Band bottom of a hexagonal array of quantum dots with plane group p3

A particle in the infinite continuum has H = −∇²/(4π²) + V. The cell is spanned by two unit vectors 120° apart. With centres in fractional coordinates, V = −3 in discs of radius 0.09 centred at (0.15, 0.65), (0.35, 1/2) and (1/2, 0.85); V = −6 in discs of radius 0.06 centred at (1/3, 2/15), (0.8, 2/3) and (13/15, 0.2); and V = 0 elsewhere. Bound its least energy E₀.

Bounds are rounded outwards (lower ones down, upper ones up), and each term in a sum's upper bound is rounded up. Percentage widths come from the printed numbers.

The discs fill f = 3×π×0.09²/(√3/2) ≈ 0.088151 and 3×π×0.06²/(√3/2) ≈ 0.039178 of the cell. So ⟨V⟩ ≈ −0.49952, its variance is σ² ≈ 1.95425, and −6 ≤ E₀ ≤ −0.499. Wave vectors are listed in the reciprocal basis, so exp(2πi G·r) is periodic for integers G = (h, j), and |G|² = (4/3)[h² + hj + j²]. The ground state is periodic, and every wave but the constant has kinetic energy t = |G|² ≥ 4/3. Temple's bound fails, since 4/3 − 6 doesn't exceed ⟨V⟩. Capping all those t at 4/3 lowers H to 4/3 + V minus 4/3 times the projector on the constant. So E is a lower bound if 4/3 + V − E is positive, with harmonic mean at least 4/3. At E = −4.735 that mean is 1/(0.088151/(4/3 + 1.735) + 0.039178/(4/3 − 1.265) + 0.872671/(4/3 + 4.735)) ≈ 1.3407.

The Fourier coefficients are V(G) = Σ V f F S, where F = 2J₁(x)/x at x = 2π|G| × radius, and S is the mean of exp(−2πi G·r) over the centres. Let w sum |V(G)|² over a set of equivalent G, so that by Parseval the w total σ². Off the constant, H ≥ t − 6, so by the Schur complement any E below −14/3 with Σ w/(t − 6 − E) ≤ ⟨V⟩ − E is a lower bound. Try E = −4.678, with F and w calculated from unrounded values:

G | count | t | x | F | S | w | w/(t − 1.322) ≤
(1, 0) | 6 | 4/3 | 0.65, 0.44 | 0.948, 0.976 | −0.333 − 0.539i, 0.159 + 0.276i | 0.044153 | 3.8959
(1, 1) | 6 | 4 | 1.13, 0.75 | 0.848, 0.931 | 0.103 + 0.317i, −0.348 − 0.274i | 0.0176 | 0.0066
(2, 0) | 6 | 16/3 | 1.31, 0.87 | 0.801, 0.908 | 0.127, −0.471 + 0.816i | 0.21465 | 0.0536
(1, 2) | 6 | 28/3 | 1.73, 1.15 | 0.671, 0.843 | −0.410 − 0.690i, −0.081 − 0.383i | 0.2832 | 0.0354
(2, 1) | 6 | 28/3 | 1.73, 1.15 | 0.671, 0.843 | 0.616 + 0.056i, 0.373 + 0.121i | 0.2080 | 0.0260
(3, 0) | 6 | 12 | 1.96, 1.31 | 0.591, 0.801 | −0.333 − 0.206i, −0.206 | 0.0558 | 0.0053
(2, 2) | 6 | 16 | 2.26, 1.51 | 0.483, 0.741 | −0.476 + 0.830i, 0.832 + 0.023i | 0.1154 | 0.0079
(1, 3) | 6 | 52/3 | 2.35, 1.57 | 0.450, 0.722 | 0.783 − 0.029i, −0.258 + 0.579i | 0.0686 | 0.0043
(3, 1) | 6 | 52/3 | 2.35, 1.57 | 0.450, 0.722 | −0.243 − 0.363i, 0.631 − 0.066i | 0.0543 | 0.0034

The remaining 0.893, or 46% of σ², has t ≥ 64/3 and adds at most 0.0447. The total, 4.0831, is under ⟨V⟩ − E ≥ 4.1784, so E₀ ≥ −4.678, which beats −4.735.

Now keep all waves below t = Λ, and write [g] for a function's matrix in them. Schur's bound subtracts ([V²] − [V]²)/(Λ − 6 − E) from [V]. Capping the kinetic energy at Λ replaces [V] by [1/(Λ + V − E)]⁻¹ − Λ + E, since a positive g is at least [1/g]⁻¹. Either way, E is a lower bound if t plus that matrix has no eigenvalue below E.

waves | Λ | Ritz (upper) | Schur | capped | width/(⟨V⟩ − E₀) | time
1 | 4/3 | −0.49 | −5.10 | −4.74 | 2032% | 6 ms
7 | 4 | −0.53 | −2.93 | −2.49 | 937% | 8 ms
19 | 28/3 | −0.57 | −1.14 | −0.96 | 186% | 7 ms
73 | 28 | −0.689 | −0.745 | −0.737 | 23% | 23 ms
199 | 76 | −0.7068 | −0.7150 | −0.7146 | 3.7% | 0.2 s
595 | 676/3 | −0.7087 | −0.7104 | −0.7104 | 0.81% | 3.2 s

So −0.7104 ≤ E₀ ≤ −0.7087. The table's percentages take ⟨V⟩ − E₀ as 0.20918. From 73 waves on, the width falls about as Λ^−1.6. The Ritz state has kinetic energy 0.25, and 17% and 7.4% of its weight in the two sets of discs, which fill 8.8% and 3.9%.

Second-order perturbation theory has Σw/t ≈ 0.0331 + 0.0044 + 0.0402 + 0.0303 + 0.0223 + 0.0047 + 0.0072 + 0.0040 + 0.0031, plus at most 0.0419. Its energy, in [−0.691, −0.648], is provably too high.

At other strengths:

V scaled by | ⟨V⟩ | capped, one wave | E₀ from 199 waves
−1 | 0.500 | 0.127 | [0.3645, 0.3676]
0.25 | −0.125 | −0.411 | [−0.1363, −0.1358]
1 | −0.500 | −4.735 | [−0.7146, −0.7068]
4 | −1.998 | −22.723 | [−9.08, −8.56]